A one-dimensional complex A₃B₃ with contact forces

The real line holds three bosons A of mass 3 and charge −1 and three bosons B of mass 1 and charge 1. H = Σpᵢ²/2mᵢ + Σgᵢⱼδ(xᵢ − xⱼ) over 15 pairs (ħ = 1), with the charges' products g(AA) = 1, g(AB) = −1 and g(BB) = 1. Is A₃B₃ stable, and where is the bottom E of its spectrum?

Decimal bounds are rounded outwards (lower ones down, upper ones up). Percentages come from the printed bounds.

A pair of reduced mass μ has the cusp exp(−κ|x|), with κ = −μg: κ(AA) = −1 × 3/2 = −3/2, κ(AB) = 1 × 3/4 = 3/4 and κ(BB) = −1 × 1/2 = −1/2. So AB is bound at −½ × 3/4 × 1 = −3/8.

Hall–Post: the internal kinetic energy is the sum of the pairs' relative ones with weights (mᵢ + mⱼ)/12, and each weight divides that pair's energy. Dropping the AA and BB repulsion leaves E ≥ −9 × (3/8)/(1/3) = −81/8 = −10.1250.

Barta: E is at least the least Hψ/ψ of any positive ψ. The product ψ of the 15 cusps cancels every δ, and decays in each gap at the rate a = Σκ of the pairs spanning it. With vᵢ = −∂ᵢ ln ψ/mᵢ, the ten orderings up to reflection have
ordering | a | v | Hψ/ψ = −Σ½mv²
AAABBB | −3/4, 3/2, 27/4, 7/2, 5/4 | 1/4, −3/4, −7/4, 13/4, 9/4, 5/4 | −113/8
AABABB | −3/4, 3/2, −1/4, 7/2, 5/4 | 1/4, −3/4, 7/4, −5/4, 9/4, 5/4 | −65/8
AABBAB | −3/4, 3/2, −1/4, −1, 5/4 | 1/4, −3/4, 7/4, 3/4, −3/4, 5/4 | −35/8
AABBBA | −3/4, 3/2, −1/4, −1, −3/4 | 1/4, −3/4, 7/4, 3/4, −1/4, −1/4 | −23/8
ABAABB | −3/4, −1, −1/4, 7/2, 5/4 | 1/4, 1/4, −1/4, −5/4, 9/4, 5/4 | −47/8
ABABAB | −3/4, −1, −1/4, −1, 5/4 | 1/4, 1/4, −1/4, 3/4, −3/4, 5/4 | −17/8
ABABBA | −3/4, −1, −1/4, −1, −3/4 | 1/4, 1/4, −1/4, 3/4, −1/4, −1/4 | −5/8
ABBAAB | −3/4, −1, −1/4, −1, 5/4 | 1/4, 1/4, −3/4, 1/4, −3/4, 5/4 | −17/8
BAAABB | 5/4, −1, −1/4, 7/2, 5/4 | −5/4, 3/4, −1/4, −5/4, 9/4, 5/4 | −59/8
BAABAB | 5/4, −1, −1/4, −1, 5/4 | −5/4, 3/4, −1/4, 3/4, −3/4, 5/4 | −29/8
The least value, in AAABBB, proves E ≥ −113/8 = −14.1250. The rate between AB and A₂B₂ is −1, so ψ is not normalizable and is no trial state.

The v need not be a gradient. Squaring ∂ᵢ + mᵢvᵢ proves E ≥ −max Σ½mv² whenever the separation speeds of two neighbours, before and after their exchange, add up to at least −2g: −2 for AA, 2 for AB and −2 for BB. The optimum rounds to this, with v reversed and negated in mirror images.
ordering | v | Σ½mv²
AAABBB | 0, 0, −0.78, 1.67, 0.67, 0 | 2.5315
AABABB | 0, −0.88, 0.49, 0.04, 1.5, 0.5 | 2.53405
AABBAB | 0, −0.96, 0.84, −0.16, 0.38, 1.04 | 2.5054
AABBBA | 0, −0.8, 1.23, 0.23, −0.77, 0.57 | 2.5267
ABAABB | −0.62, −0.13, 0.5, −0.5, 1.47, 0.47 | 2.52595
ABABAB | −0.84, −0.33, −0.13, 0.42, 0.45, 1.41 | 2.5242
ABABBA | −0.83, −0.16, −0.19, 0.81, −0.19, 0.85 | 2.53015
ABBAAB | −0.7, 0.29, −0.71, 0.74, −0.26, 1.07 | 2.52435
BAAABB | −1.13, 0.38, 0, −0.62, 1.42, 0.42 | 2.52805
BAABAB | −1.19, 0.3, −0.7, 0.3, 0.26, 1.27 | 2.5309
In BAAABB, for instance, BA has 1.51 + 0.49 = 2 with ABAABB, AA has 2 × (−0.38) = −0.76, AA has 2 × (−0.62) = −1.24, AB has 2.04 − 0.04 = 2 with BAABAB and BB has 2 × (−1) = −2. Hence E ≥ −2.53405.

For an upper bound, let the rate in a gap depend freely on the two groups that it separates: a = 1.2 for A–A₂B₃, 1.1 for B–A₃B₂, 3 for A₂–AB₃, 1 for AB–A₂B₂, 2.9 for B₂–A₃B, 5.2 for A₃–B₃ and 1.6 for A₂B–AB₂.
ordering | probability, rounded to sum to 1 | v | Σ½mv² | contacts Σga
AAABBB | 0.0064 | −0.4, −0.6, −11/15, 2.3, 1.8, 1.1 | 6.457 | 1.2 + 3 − 5.2 + 2.9 + 1.1 = 3
AABABB | 0.0209 | −0.4, −0.6, 1.4, −13/30, 1.8, 1.1 | 4.267 | 1.2 − 3 − 1.6 − 2.9 + 1.1 = −5.2
AABBAB | 0.0604 | −0.4, −0.6, 1.4, 0.6, −1/30, 1.1 | 2.547 | 1.2 − 3 + 1.6 − 1 − 1.1 = −2.3
AABBBA | 0.0554 | −0.4, −0.6, 1.4, 0.6, −0.2, 0.4 | 2.200 | 1.2 − 3 + 1.6 + 1 − 1.2 = −0.4
ABAABB | 0.0625 | −0.4, 0.2, −0.2, −13/30, 1.8, 1.1 | 2.827 | −1.2 − 1 + 1.6 − 2.9 + 1.1 = −2.4
ABABAB | 0.1812 | −0.4, 0.2, −0.2, 0.6, −1/30, 1.1 | 1.107 | −1.2 − 1 − 1.6 − 1 − 1.1 = −5.9
ABABBA | 0.1661 | −0.4, 0.2, −0.2, 0.6, −0.2, 0.4 | 0.7600 | −1.2 − 1 − 1.6 + 1 − 1.2 = −4
ABBAAB | 0.1812 | −0.4, 0.2, −0.6, 0.2, −1/30, 1.1 | 1.107 | −1.2 + 1 − 1.6 + 1 − 1.1 = −1.9
BAAABB | 0.0682 | −1.1, 1/30, −0.2, −13/30, 1.8, 1.1 | 3.173 | −1.1 + 1 + 1.6 − 2.9 + 1.1 = −0.3
BAABAB | 0.1977 | −1.1, 1/30, −0.2, 0.6, −1/30, 1.1 | 1.453 | −1.1 + 1 − 1.6 − 1 − 1.1 = −3.8
The unrounded entries give E ≤ −1.6363, and sums of 3, 8 and 24 such functions, which lack in–out correlation between identical particles, give −1.6643, −1.6861 and −1.7083 (0.70 s).

Against E ≤ −1.7083, relative gaps are 493% for Hall–Post, 727% for Barta and 48% for the unrounded v, whose bound is −2.5266 (20 ms). Dropping the AA repulsion lowers that to −3.620. Dropping the BB repulsion lowers that to −3.926.

The same bound on the fragments gives thresholds of at least −1.9952 for B + A₃B₂, at least −1.6824 for AB + A₂B₂, at least −1.5955 for A + A₂B₃, at least −1.3958 for A₂B + AB₂, at least −1.1852 for B₂ + A₃B, at least −0.6927 for A₂ + AB₃ and 0 for A₃ + B₃. The upper bound is not below the value for B + A₃B₂, so stability is left open.